Spectral gap of a quantum graph with 13 vertices and 19 wires

The wires are AJ, CE, DF, FH, FI, GM of length 1; AB, AH, AI, BC, BK, CD, CF, DE, DG, EL, GI, HJ, IJ of length 2. The Hamiltonian is −d²/dx², with ψ continuous and outgoing slopes that add up to zero at each vertex, so λ₁ = 0. Bound the gap λ₂. Does an extra wire raise it or lower it?

Bounds are rounded outwards (lower ones down, upper ones up). Percentages and ratios come from the printed bounds.

Cutting BK, EL or GM disconnects the graph, so rearrangement compares it only with an interval of the same length 32 (Nicaise): λ₂ ≥ π²/1024 ≥ 0.00963.

From above, take ψ linear on each wire, with A = −4, B = −1, C = 4, D = 3, E = 7, F = 0, G = 0, H = −3, I = −2, J = −4, K = −2, L = 10, M = 0.

wire | ℓ | ∫ψ′² | ∫ψ | ∫ψ²
AB | 2 | 9/2 | −5 | 14
AH | 2 | 1/2 | −7 | 74/3
AI | 2 | 2 | −6 | 56/3
AJ | 1 | 0 | −4 | 16
BC | 2 | 25/2 | 3 | 26/3
BK | 2 | 1/2 | −3 | 14/3
CD | 2 | 1/2 | 7 | 74/3
CE | 1 | 9 | 11/2 | 31
CF | 2 | 8 | 4 | 32/3
DE | 2 | 8 | 10 | 158/3
DF | 1 | 9 | 3/2 | 3
DG | 2 | 9/2 | 3 | 6
EL | 2 | 9/2 | 17 | 146
FH | 1 | 9 | −3/2 | 3
FI | 1 | 4 | −1 | 4/3
GI | 2 | 2 | −2 | 8/3
GM | 1 | 0 | 0 | 0
HJ | 2 | 1/2 | −7 | 74/3
IJ | 2 | 2 | −6 | 56/3
all | 32 | 81 | 17/2 | 411

With its mean removed, λ₂ ≤ 81/(411 − (17/2)²/32) = 10368/52319 ≤ 0.1982.

On all such functions, ∫ψ′² − 0.18∫ψ² has the diagonal (2.08, 1.14, 2.08, 2.08, 1.7, 3.2, 1.7, 1.7, 2.08, 1.7, 0.38, 0.38, 0.94) and the off-diagonals −1.03 for ℓ = 1 and −0.56 for ℓ = 2. Of its pivots 2.08, 0.989, 1.76, 1.90, 0.684, 1.10, 0.994, −0.290, 19.1, 2.16, 0.142, 0.060, 0.220, one is negative, so these functions' gap exceeds 0.18. The rest of a general ψ vanishes at the vertices, adds its energy without a cross term, and costs at least π²/4. By Cauchy–Schwarz, 1/λ₂ ≤ 1/0.18 + 4/π², so λ₂ ≥ 0.1677. Dividing the wires into equal elements, the same two arguments give:

length | nodes | lower | upper | width/upper | time
1 | 26 | 0.1850 | 0.1887 | 2.0% | 2 ms
1/2 | 58 | 0.18555 | 0.18644 | 0.48% | 3 ms
1/4 | 122 | 0.18567 | 0.18590 | 0.12% | 10 ms
1/8 | 250 | 0.185703 | 0.185758 | 0.030% | 40 ms

On a wire of length ℓ, a solution of energy k² is fixed by its end values, which allows an exact count. The number of levels below k² is Σ⌊kℓ/π⌋ plus the number of negative Gaussian pivots of the vertex matrix with diagonal Σ cot kℓ and off-diagonals −1/sin kℓ.

Here every kℓ is below π, so only the pivots count.

k | pivots, A to M | count
0.43094 | 4.75, 2.21, 3.96, 4.31, 1.41, 1.69, 1.13, −9.98, 12.9, 3.92, 0.253, 0.00058, 0.024 | 1
0.43095 | 4.75, 2.21, 3.96, 4.31, 1.41, 1.69, 1.13, −10.0, 12.9, 3.92, 0.253, 0.00049, −0.039 | 2

The count alone gives 0.1857092 ≤ λ₂ ≤ 0.1857180, and its lower bound is 19 times the first one.

An extra wire adds both a connection and some length. The same count is repeated for four of the 78 pairs of vertices, starting where the trial ψ differs most.

added | ℓ | trial ψ at its vertices | new λ₂ ≥ | new λ₂ ≤ | change of midpoint
AL | 1 | −4, 10 | 0.20493 | 0.20494 | +10%
AL | 3 | −4, 10 | 0.20441 | 0.20442 | +10%
AL | 8 | −4, 10 | 0.10281 | 0.10282 | −45%
EG | 1 | 7, 0 | 0.18574 | 0.18575 | +0.02%
EG | 3 | 7, 0 | 0.16833 | 0.16834 | −9.4%
EG | 8 | 7, 0 | 0.10838 | 0.10839 | −42%
CE | 1 | 4, 7 | 0.18466 | 0.18467 | −0.56%
CE | 3 | 4, 7 | 0.15914 | 0.15915 | −14%
CE | 8 | 4, 7 | 0.099361 | 0.099363 | −46%
BI | 1 | −1, −2 | 0.18393 | 0.18394 | −0.96%
BI | 3 | −1, −2 | 0.17913 | 0.17914 | −3.5%
BI | 8 | −1, −2 | 0.12692 | 0.12693 | −32%

Among these, the largest rise is 10%, for AL of length 1, and the largest fall is 46%, for CE of length 8.